An acceptor in a cubic valence band under uniaxial strain

The Luttinger parameters are γ₁ = 1, γ₂ = 0.1 and γ₃ = 0.35. With spin-3/2 matrices J, in effective atomic units, H = 0.625p² − 0.1Σ_a p_a²J_a² − 0.35Σ_(a<b) p_ap_b(J_aJ_b + J_bJ_a) − 0.25J_z² − 1/r. Enclose E, the lowest level with F_z = L_z + J_z ≡ 3/2 mod 4 and even parity, in the 3D continuum.

Bounds, including intermediate ones, are rounded outwards (lower ones down, upper ones up). Gaps and percentages come from the printed numbers.

The bands' inverse masses are 0.8 and 1.2 along [001], and 0.3 and 1.7 along [111]. At p = 0 the states J_z = 3/2, 1/2, −1/2, −3/2 have energies −0.5625, −0.0625, −0.0625 and −0.5625, so the lowest edge is E₀ = −0.5625. The kinetic energy is ½p·Gp for a 12×12 matrix G, whose symmetric choice has eigenvalues −0.08681 (×4), 1.037 (×4), 1.85 (×2) and 2.25 (×2). The momenta commute, so −0.38iε_abc J_c + 0.33iε_abc J_c³ can be added to G_ab for free, which makes them 0.2957 (×4), 0.3080 (×4), 1.80125 (×2) and 2.99125 (×2).

The kinetic energy is at least 0.1475p², and the sector's lowest Coulomb level has n = 1, so E ≥ −1/(2·0.295·1²) − 0.5625 ≥ −2.2575. From above, the trial function e^(−λr) with nℓ, m, spin = 1s, 0, 3/2 has ⟨H⟩ = 0.5λ² − λ − 0.5625, and λ = 1 gives E ≤ −1.0625.

To prove E ≥ ε, show that H − ε has no negative eigenvalue. For a share t of the kinetic energy, write H − ε = [t(p² + λ²)/2 − 1/r] + W. The bracket is diagonal in the Sturmians, which are Coulomb functions with the common exponent λ and ⟨1/r⟩ = 1. Its entries are tλn − 1, with n = radial nodes + ℓ + 1, so only the first few are negative. W is a sum of squares ‖Xψ‖². Projecting each Xψ on a few Sturmians can only lower it, and leaves a finite matrix (Bazley–Fox).

Take t = 0.29, λ = 2.5 and ε = −1.4688, so that W = ½p·(G − 0.29)p + diag(0.00005, 0.50005, 0.50005, 0.00005). Drop the last term, which is positive. Let c₁ to c₈ be ψ's coefficients on (nℓ, m, spin) = (1s, 0, 3/2), (2s, 0, 3/2), (3s, 0, 3/2), (3d, 2, −1/2), (3d, 1, 1/2), (3d, 0, 3/2), (3d, −1, −3/2), (3d, −2, −1/2). The bracket is nonnegative on all others, and on these it gives
  −0.275c₁² + 0.45c₂² + 1.175c₃² + 1.175c₄² + 1.175c₅² + 1.175c₆² + 1.175c₇² + 1.175c₈².
Projected on n ≤ 2, the term in p·(G − t)p adds
  0.6656(c₁ − (√3/3)c₃ + (30√3/71)c₄ − 1.138c₅ + (20√6/213)c₆ − (50√3/213)c₈)²
  + 0.2200(c₄ − 0.007601c₅ + 1.298c₆ + 0.9001c₈)²
  + 0.1803(c₅ + 1.242c₆ − 1.501c₇ − 1.701c₈)²
  + 0.07809(c₆ − 0.5467c₇ − 0.4481c₈)²
  + 0.05555(c₇ + 1.163c₈)²
  + 0.04794(c₈)².
The sum has the diagonal 0.391, 0.450, 1.40, 1.75, 2.22, 1.94, 1.66, 2.12. Eliminating c₈ down to c₁ gives the pivots 2.12, 1.52, 1.85, 2.17, 1.52, 1.28, 0.450, 0.014. With no negative pivots, E ≥ −1.4688.

Now every square is projected on n ≤ N + 1 and ℓ ≤ max ℓ + 1. The upper bound is Rayleigh–Ritz's on n ≤ N, with its own λ, and both are checked in interval arithmetic.
N | max ℓ | functions | λ | t | lower | upper | gap/binding | seconds, given λ
1 | 0 | 1 | 2.5 | 0.28 | −1.47 | −1.06 | 0.62 | 0.1
2 | 1 | 2 | 2.3 | 0.29 | −1.36 | −1.06 | 0.45 | 0.09
3 | 2 | 8 | 2.3 | 0.26 | −1.271 | −1.199 | 0.11 | 0.1
5 | 4 | 29 | 3 | 0.15 | −1.239 | −1.2186 | 0.031 | 0.1
7 | 5 | 59 | 3 | 0.14 | −1.2303 | −1.2211 | 0.014 | 0.1
10 | 6 | 156 | 4 | 0.082 | −1.2259 | −1.22320 | 0.0041 | 0.3
14 | 7 | 268 | 4 | 0.082 | −1.22436 | −1.22345 | 0.0014 | 0.4
20 | 8 | 640 | 6 | 0.036 | −1.22381 | −1.22357 | 3.6e-4 | 2
The binding energy obeys 0.66107 ≤ E₀ − E ≤ 0.66131, and relative gaps use its lower end. The earlier lower bounds fall short of the best upper one by 156% (G's least eigenvalue) and 37% (the worked projection).

Keeping only the lowest angular momenta, at N = 14 and the same λ, with t searched afresh:
max ℓ | its weight in ψ at N = 20 (uncertified) | lower | upper
0 | 0.9093 | −1.52 | −1.06
2 | 0.0867 | −1.237 | −1.212
4 | 0.0037 | −1.2257 | −1.2220

The best Ritz function's moments (uncertified), with the first trial's in brackets, are ⟨1/r⟩ ≈ 1.41 (1.00), ⟨r⟩ ≈ 1.12 (1.50), ⟨p²⟩ ≈ 2.47 (1.00), ⟨J_z⟩ ≈ 1.39 (1.50) and ⟨J_z²⟩ ≈ 2.08 (2.25).

Other levels, bounded the same way:
sector | level | lower | upper | level − E ≥ | ≤
F_z ≡ 1/2 mod 4, even | 1 | −0.8836 | −0.8818 | 0.3399 | 0.3421
F_z ≡ 3/2 mod 4, odd | 1 | −0.73018 | −0.73016 | 0.49339 | 0.49365
F_z ≡ 1/2 mod 4, odd | 1 | −0.71271 | −0.71268 | 0.51086 | 0.51113

Varying the coefficient of J_z²:
coefficient of J_z² | E₀ | binding at least | at most
0 | 0 | 0.71626 | 0.71697
−0.125 | −9/32 | 0.68479 | 0.68546
−0.25 | −0.5625 | 0.66107 | 0.66131
−0.5 | −1.125 | 0.62778 | 0.62834
−1 | −2.25 | 0.59076 | 0.59127